A wire network of nine cells at flux 1/8 per square

· 1 2 3 4
5 6 7 8 4
9 7 7 · ·

Equal digits mark the unit squares of one cell, and thin wires follow the cells' outlines. With f = 1/8 flux quanta per square, bound the lowest eigenvalue λ of (−i d/ds − a)², where a is the vector potential along a wire and junctions are Kirchhoff. In a superconductor, λ sets the Little–Parks shift of Tc.

Bounds are rounded outwards (lower ones down, upper ones up). Percentages come from the printed bounds.

From the picture's lower left corner, the junctions are at A(2, 3), B(3, 3), C(4, 3), D(1, 2), E(2, 2), F(3, 2), G(4, 2), H(0, 1), I(1, 1), J(3, 1), K(4, 1), L(1, 0). A ring of length P whose flux is δ from an integer costs at least (2πδ/P)². Share out each wire's kinetic energy among rings:

cells enclosed | wires | P | flux | level | share | share×level ≥
4 | CG CK GK | 6 | 1/4 | π²/144 | 3/10 | 0.0205
3, 4 | BC BF CK FG GK | 8 | 3/8 | 9π²/1024 | 1/5 | 0.0173
4, 8 | CG CK FG FJ JK | 8 | 3/8 | 9π²/1024 | 1/10 | 0.0086
5, 9 | DH DI HL IL | 6 | 1/4 | π²/144 | 1/2 | 0.0342
6, 7 | DE DI EF FJ IL JL | 8 | 1/2 | π²/64 | 1/10 | 0.0154
7, 9 | EF EI FJ HI HL JL | 10 | 1/2 | π²/100 | 1/5 | 0.0197
1, 2, 3 | AB AD BC CG DE EF FG | 8 | 3/8 | 9π²/1024 | 3/10 | 0.0260
1, 5, 6 | AD AE DH EI HI | 8 | 3/8 | 9π²/1024 | 1/2 | 0.0433
2, 3, 4 | AB AE BC CK EF FG GK | 10 | 1/2 | π²/100 | 1/10 | 0.0098
2, 6, 7 | AB AE BF DE DI FJ IL JL | 10 | 5/8 | 9π²/1600 | 1/10 | 0.0055
2, 7, 8 | AB AE BF EI FG GK IL JK JL | 12 | 5/8 | π²/256 | 1/5 | 0.0077
2, 7, 9 | AB AE BF EI FJ HI HL JL | 12 | 5/8 | π²/256 | 1/10 | 0.0038
3, 4, 8 | BC BF CK FJ JK | 8 | 1/2 | π²/64 | 1/5 | 0.0308
6, 7, 8 | DE DI EF FG GK IL JK JL | 10 | 5/8 | 9π²/1600 | 1/10 | 0.0055
6, 7, 9 | DE DI EF FJ HI HL JL | 10 | 5/8 | 9π²/1600 | 1/10 | 0.0055
1, 2, 3, 8 | AB AD BC CG DE EF FJ GK JK | 10 | 1/2 | π²/100 | 1/10 | 0.0098
1, 2, 3, 4, 6, 7, 8, 9 | AB AD BC CK DI HI HL JK JL | 16 | 11/8 | 9π²/4096 | 1/10 | 0.0021

No wire's shares may exceed 1 in all, and each wire collects share×level from every ring through it. The phase θ is for later.

wire | cells beside it | ℓ | θ = 2πf∫x dy | share used | cost per probability
AB | 2 | 1 | 0 | 1 | 0.0260 + 0.0098 + 0.0055 + 0.0077 + 0.0038 + 0.0098 + 0.0021 = 0.0647
AD | 1 | 2 | −π/4 | 1 | 0.0260 + 0.0433 + 0.0098 + 0.0021 = 0.0812
AE | 1, 2 | 1 | −π/2 | 1 | 0.0433 + 0.0098 + 0.0055 + 0.0077 + 0.0038 = 0.0701
BC | 3 | 1 | 0 | 1 | 0.0173 + 0.0260 + 0.0098 + 0.0308 + 0.0098 + 0.0021 = 0.0958
BF | 2, 3 | 1 | −3π/4 | 4/5 | 0.0173 + 0.0055 + 0.0077 + 0.0038 + 0.0308 = 0.0651
CG | 3, 4 | 1 | −π | 4/5 | 0.0205 + 0.0086 + 0.0260 + 0.0098 = 0.0649
CK | 4 | 4 | −5π/2 | 1 | 0.0205 + 0.0173 + 0.0086 + 0.0098 + 0.0308 + 0.0021 = 0.0891
DE | 1, 6 | 1 | 0 | 4/5 | 0.0154 + 0.0260 + 0.0055 + 0.0055 + 0.0055 + 0.0098 = 0.0677
DH | 5 | 2 | 0 | 1 | 0.0342 + 0.0433 = 0.0775
DI | 5, 6 | 1 | −π/4 | 1 | 0.0342 + 0.0154 + 0.0055 + 0.0055 + 0.0055 + 0.0021 = 0.0682
EF | 2, 7 | 1 | 0 | 1 | 0.0154 + 0.0197 + 0.0260 + 0.0098 + 0.0055 + 0.0055 + 0.0098 = 0.0917
EI | 6, 7 | 2 | −π/2 | 1 | 0.0197 + 0.0433 + 0.0077 + 0.0038 = 0.0745
FG | 3, 8 | 1 | 0 | 1 | 0.0173 + 0.0086 + 0.0260 + 0.0098 + 0.0077 + 0.0055 = 0.0749
FJ | 7, 8 | 1 | −3π/4 | 1 | 0.0086 + 0.0154 + 0.0197 + 0.0055 + 0.0038 + 0.0308 + 0.0055 + 0.0098 = 0.0991
GK | 4, 8 | 1 | −π | 1 | 0.0205 + 0.0173 + 0.0098 + 0.0077 + 0.0055 + 0.0098 = 0.0706
HI | 5, 9 | 1 | 0 | 1 | 0.0197 + 0.0433 + 0.0038 + 0.0055 + 0.0021 = 0.0744
HL | 9 | 2 | 0 | 1 | 0.0342 + 0.0197 + 0.0038 + 0.0055 + 0.0021 = 0.0653
IL | 7, 9 | 1 | −π/4 | 1 | 0.0342 + 0.0154 + 0.0055 + 0.0077 + 0.0055 = 0.0683
JK | 8 | 1 | 0 | 4/5 | 0.0086 + 0.0077 + 0.0308 + 0.0055 + 0.0098 + 0.0021 = 0.0645
JL | 7 | 3 | −3π/4 | 1 | 0.0154 + 0.0197 + 0.0055 + 0.0077 + 0.0038 + 0.0055 + 0.0055 + 0.0021 = 0.0652

The cheapest wire bounds the whole, so λ ≥ 0.0645, set by JK. From above, London's trial state has constant modulus. If its phase winds (0, 0, 0, 0, 0, 0, 1, 0, 0) times around the cells, its loop currents 2πj obey Kirchhoff's equations, with lengths as resistances and winding − flux as the source:

4j₁ − j₂ − j₆ = −1/8
−j₁ + 4j₂ − j₃ − j₇ = −1/8
−j₂ + 4j₃ − j₄ − j₈ = −1/8
−j₃ + 6j₄ − j₈ = −1/4
4j₅ − j₆ − j₉ = −1/8
−j₁ − j₅ + 4j₆ − 2j₇ = −1/8
−j₂ − 2j₆ + 8j₇ − j₈ − j₉ = 1 − 3/8
−j₃ − j₄ − j₇ + 4j₈ = −1/8
−j₅ − j₇ + 4j₉ = −1/8

Thus j ≈ (−0.05004, −0.04776, −0.07139, −0.06202, −0.04528, −0.02740, 0.05537, −0.05076, −0.02873), and Σj×(right side) ≈ 0.09028. Times 4π², over the total length 29, this gives λ ≤ 0.1230. The windings (0, 0, 0, 0, 0, 0, 0, 0, 0) give the next-lowest value, 0.2079.

Solving on each wire gives an exact count. The levels below k² number Σ⌊kℓ/π⌋ plus the negative pivots of the Hermitian matrix with diagonal Σ cot kℓ and off-diagonals −Σexp(iθ)/sin kℓ.

Here every kℓ is below π, so only the pivots count.

k | pivots, A to L | count
0.3412 | 6.86, 7.15, 4.59, 7.64, 6.34, 7.65, 4.70, 4.82, 4.20, 4.42, 1.26, 0.0029 | 0
0.3413 | 6.86, 7.14, 4.59, 7.64, 6.34, 7.65, 4.70, 4.82, 4.20, 4.42, 1.26, −0.0013 | 1

The count gives 0.116417 ≤ λ ≤ 0.116486. The rings reach 55% of that upper bound, and London's exceeds it by 5.6%.

The three methods at this and other fields:

flux f | rings' bound, best shares | λ | London's bound | windings
1/12 | 0.0490 | 0.0815 to 0.0816 | 0.0924 | (0, 0, 0, 0, 0, 0, 0, 0, 0)
1/8 | 0.0683 | 0.116417 to 0.116486 | 0.123 | (0, 0, 0, 0, 0, 0, 1, 0, 0)
1/6 | 0.0881 | 0.153 to 0.154 | 0.178 | (0, 0, 0, 0, 0, 0, 1, 0, 0)
1/4 | 0.0907 | 0.213 to 0.214 | 0.307 | (0, 0, 0, 1, 0, 0, 1, 0, 0)
1/3 | 0.0579 | 0.233 to 0.234 | 0.419 | (0, 1, 0, 1, 1, 0, 1, 0, 0)
5/12 | 0.0605 | 0.215 to 0.216 | 0.471 | (0, 0, 1, 1, 0, 1, 1, 0, 1)
1/2 | 0.121 | 0.194 to 0.195 | 0.422 | (0, 1, 0, 1, 0, 1, 1, 1, 1)